The best order of 8 unequal parallel dipoles on a ring

8 classical particles move on a circle of radius 1: 4 of kind A (moment q = 2), 3 of kind B (moment q = 6) and 1 of kind C (moment q = 9). A pair at chord distance r adds qq′/r³. Find the order in the ground state, and enclose its energy E₀.

Bounds, including the cost of other orders, are rounded outwards (lower ones down, upper ones up), and the closest rival's energy down and its slack up. Percentages come from the printed bounds.

Clusters first. Each pair is best off diametrically opposite, which gives AA 6 × 0.5, AB 12 × 1.5, AC 4 × 2.25, BB 3 × 4.5, BC 3 × 6.75. So E₀ ≥ 63.75. The sum of a triple's three such pair energies has the minimum (certified as below) AAA 2.3094 (×4), AAB 5.1422 (×18), AAC 7.1118 (×6), ABB 10.8806 (×12), ABC 14.8558 (×12), BBB 20.7846 (×1), BBC 27.5092 (×3). Each pair lies in 6 triples, and dividing the total by 6 gives E₀ ≥ 92.76. The 70 clusters of 4, divided by 15, give 127.68. The 56 clusters of 5, divided by 20, give 169.78.

In a fixed cyclic order a pair's angle θ stays between 0 and 2π, and with r = 2 sin(θ/2) its energy has a second derivative of at least (3/32)qq′. Under shifts δ with Σqδ = 0, the pairs' Taylor terms ½ × (3/32)qq′(δ − δ′)² add up to (105/64)Σqδ², as Σq = 35. So trial angles with net torques G (per radian) bound their whole order by E ≥ E_trial − Σ (16/105)G²/q. Take ABABABAC at 0, 44, 87.7, 131.4, 175, 218.7, 262.7, 311.4 degrees. For each later particle, a row gives the distance, the pair energy and the torque on that particle, each calculated from the angles.
A₁ | 0.749, 28.534, 105.937 | 1.386, 1.504, 2.348 | 1.823, 1.981, 1.342 | 1.998, 0.501, 0.033 | 1.887, 1.786, −0.941 | 1.501, 1.182, −1.56 | 0.823, 32.287, −107.262
B₂ | 0.744, 29.096, 108.844 | 1.382, 13.646, 21.419 | 1.82, 1.991, 1.361 | 1.998, 4.514, 0.313 | 1.887, 1.786, −0.941 | 1.446, 17.863, −25.605
A₃ | 0.744, 29.096, 108.844 | 1.381, 1.52, 2.391 | 1.82, 1.991, 1.361 | 1.998, 0.501, 0.033 | 1.856, 2.814, −1.693
B₄ | 0.743, 29.287, 109.835 | 1.381, 13.683, 21.516 | 1.822, 1.984, 1.347 | 2, 6.75, 0
A₅ | 0.744, 29.096, 108.844 | 1.386, 1.504, 2.348 | 1.857, 2.811, 1.686
B₆ | 0.749, 28.534, 105.937 | 1.447, 17.818, 25.496
A₇ | 0.825, 32.101, 106.395
particle | G | slack
A₁ | 0.103 | 0.00081
B₂ | 0.546 | 0.0076
A₃ | 0.256 | 0.0050
B₄ | −1.093 | 0.030
A₅ | 0.742 | 0.042
B₆ | −0.34 | 0.0029
A₇ | 0.769 | 0.045
C₈ | −0.983 | 0.016
The rows' pair energies sum to 67.775 + 68.896 + 35.922 + 51.704 + 33.411 + 46.352 + 32.101. The minimum for ABABABAC is therefore in [336.01, 336.17].

trial for ABABABAC | lower | upper | gap/E₀
equal spacing | −24 | 340 | 108%
equilibrium rounded to 5° | −246 | 340 | 174%
equilibrium rounded to 1° | 320 | 337 | 5.1%
equilibrium rounded to 0.1° | 336.01 | 336.17 | 0.048%
Measured from the final upper bound, the cluster bounds leave 81%, 72%, 62% and 49%.

The closest rival, AABBABAC, taken at 0, 33.6, 76.8, 132.4, 176.1, 219.7, 263.7, 312.1, has the torques 0.141, −1.065, 0.353, 0.168, −0.417, 1.152, −1.614, 1.282, so it can't go below its energy less its slack, 338.956 − 0.366 = 338.59. Certifying all 19 orders (up to rotation and reflection) at their equilibria, in interval arithmetic, took 0.04 s. The table has the lowest 14 and the highest two.
rank | order | spacings, each to the nearest degree | E, at least
1 | ABABABAC | 44, 44, 44, 44, 44, 44, 49, 49 | 336.1617
2 | AABBABAC | 34, 43, 56, 44, 44, 44, 48, 48 | 338.95
3 | AABABBAC | 34, 43, 44, 44, 56, 44, 49, 48 | 339.10
4 | AABACABB | 33, 43, 44, 48, 49, 44, 56, 43 | 339.58
5 | AABABABC | 33, 43, 43, 43, 44, 44, 61, 48 | 340.81
6 | AABABACB | 33, 43, 43, 43, 44, 49, 61, 43 | 341.30
7 | AABABCAB | 33, 43, 43, 44, 61, 48, 44, 43 | 341.45
8 | AABBBAAC | 33, 43, 56, 56, 43, 33, 48, 48 | 341.99
9 | AAABBBAC | 33, 33, 43, 56, 56, 44, 48, 47 | 343.26
10 | AABBAABC | 33, 43, 55, 43, 33, 43, 61, 48 | 343.98
11 | AABAABBC | 33, 43, 43, 33, 43, 56, 61, 48 | 344.66
12 | AAABBABC | 33, 33, 43, 55, 44, 44, 61, 48 | 344.76
13 | AAABABBC | 33, 33, 43, 43, 43, 56, 61, 47 | 345.29
14 | AAABBACB | 33, 33, 43, 55, 44, 48, 61, 43 | 345.49
18 | AAAABBBC | 33, 32, 33, 43, 55, 56, 61, 47 | 349.95
19 | AAAABBCB | 33, 32, 33, 42, 55, 61, 61, 43 | 352.45
The first equilibrium's energy is at most 336.1618. So 336.1617 ≤ E₀ ≤ 336.1618, and the ground state is ABABABAC. Any inequivalent order costs at least 2.7 more, about 0.80% of E₀.